The transverse-field Ising model on a 13-site fragment of the face-centred cubic lattice, at Γ = 1

With Pauli matrices on 13 sites, H = C − Γ Σ Xᵢ and C = Σ J ZᵢZⱼ over 24 bonds:
J = 2 on 1–2, 1–5, 1–7
J = −1 on 2–5, 2–7, 2–8, 2–9, 3–6, 3–8, 4–9, 4–10, 5–7, 5–8, 5–11, 6–8, 7–9, 7–11, 8–9, 8–11, 9–10, 9–11, 11–12, 11–13, 12–13
Bound the lowest energy E₀.

Bounds are rounded outwards (lower ones down, upper ones up), and the values g(b) are rounded down before they are summed. Errors come from the printed bounds.

C is least, −27, in 2 configurations, such as {1} down. So −27 − 13×1 = −40 ≤ E₀ ≤ −27. Give each site half of its bonds' energy, of size at most ½Σ|J|. Xᵢ anticommutes with that, so E₀ ≥ −6×√(1² + 1²) − 7×√(1² + 3²) ≥ −30.622.

No off-diagonal element is positive, so E₀ ≥ min Hψ/ψ over configurations, for any ψ > 0 (Barta). Take ψ = r^(C/2) with r = 0.678. If flipping site i raises C by 2bᵢ, then Hψ/ψ = Σ g(bᵢ) with g(b) = −b/2 − 0.678ᵇ, which is at least −3.098 at b = 6, −2.212 at 4, −1.46 at 2, −1 at 0, −1.176 at −2, −2.733 at −4, −7.295 at −6. The worst configuration at each value of C:
C | configurations | down spins of the worst | Hψ/ψ
−27 | 2 | {1} | 7g(6) + 6g(2) ≥ −30.446
−23 | 18 | {1,3} | 6g(6) + g(4) + 4g(2) + g(0) + g(−2) ≥ −28.816
−19 | 60 | {1,3,4} | 5g(6) + 2g(4) + 2g(2) + 2g(0) + 2g(−2) ≥ −27.186
−15 | 124 | {1,8} | 2g(6) + 4g(4) + 4g(2) + 2g(0) + g(−6) ≥ −30.179
−11 | 336 | {1,4,8} | 2g(6) + 3g(4) + 3g(2) + 3g(0) + g(−2) + g(−6) ≥ −28.683
−7 | 912 | {1,3,4,11} | 2g(6) + 2g(4) + 2g(2) + 4g(0) + 2g(−2) + g(−6) ≥ −27.187
−3 | 1700 | {8} | 2g(4) + 5g(2) + 4g(0) + 2g(−6) ≥ −30.314
1 | 2340 | {4,8} | g(4) + 4g(2) + 5g(0) + g(−2) + 2g(−6) ≥ −28.818
5 | 1998 | {3,4,11} | 3g(2) + 6g(0) + 2g(−2) + 2g(−6) ≥ −27.322
9 | 702 | {4,8,11} | 8g(0) + 2g(−2) + 2g(−4) + g(−6) ≥ −23.113
So Barta's bound is E₀ ≥ −30.446.

The eigenvector certifies −29.08198 ≤ E₀ ≤ −29.08197. It has mean X ≈ 0.32, and weight ≈ 0.65 on the 2 minima of C. Optimized Barta and Rayleigh bounds, with sizes counted after symmetry, and errors from that upper end relative to the 2.08197 that it gains below −27:
  log ψ ∝ C (1 parameter): −30.429 (65%) and −28.475 (29%)
  a weight per bond (6 parameters): −29.470 (19%) and −28.809 (13%)
  + ZᵢZⱼ at distance 2 (10 parameters): −29.279 (9.5%) and −29.011 (3.4%)
  + all ZᵢZⱼ (13 parameters): −29.204 (5.9%) and −29.034 (2.3%)
  + any function of each bᵢ (22 parameters, 0.4 s): −29.108 (1.3%) and −29.0790 (0.14%)
Minimizing ⟨H⟩ subject only to ⟨O†O⟩ ≥ 0 needs no enumeration. It gives −29.308 (11%; 43 moments) with O spanned by 1 and single Paulis, −29.308 (11%; 108 moments) with bond ZZ too and −29.0845 (0.12%; 657 moments, 1 s) with all bond strings.

The two simple lower bounds at other fields, each retuned:
Γ | anticommutation ≥ | r | Barta ≥ | E₀ ≤
0.25 | −27.26 | 0.53 | −27.47 | −27.13
3 | −48.68 | 0.8315 | −46.40 | −43.94
10 | −133.39 | 0.9481 | −131.78 | −130.93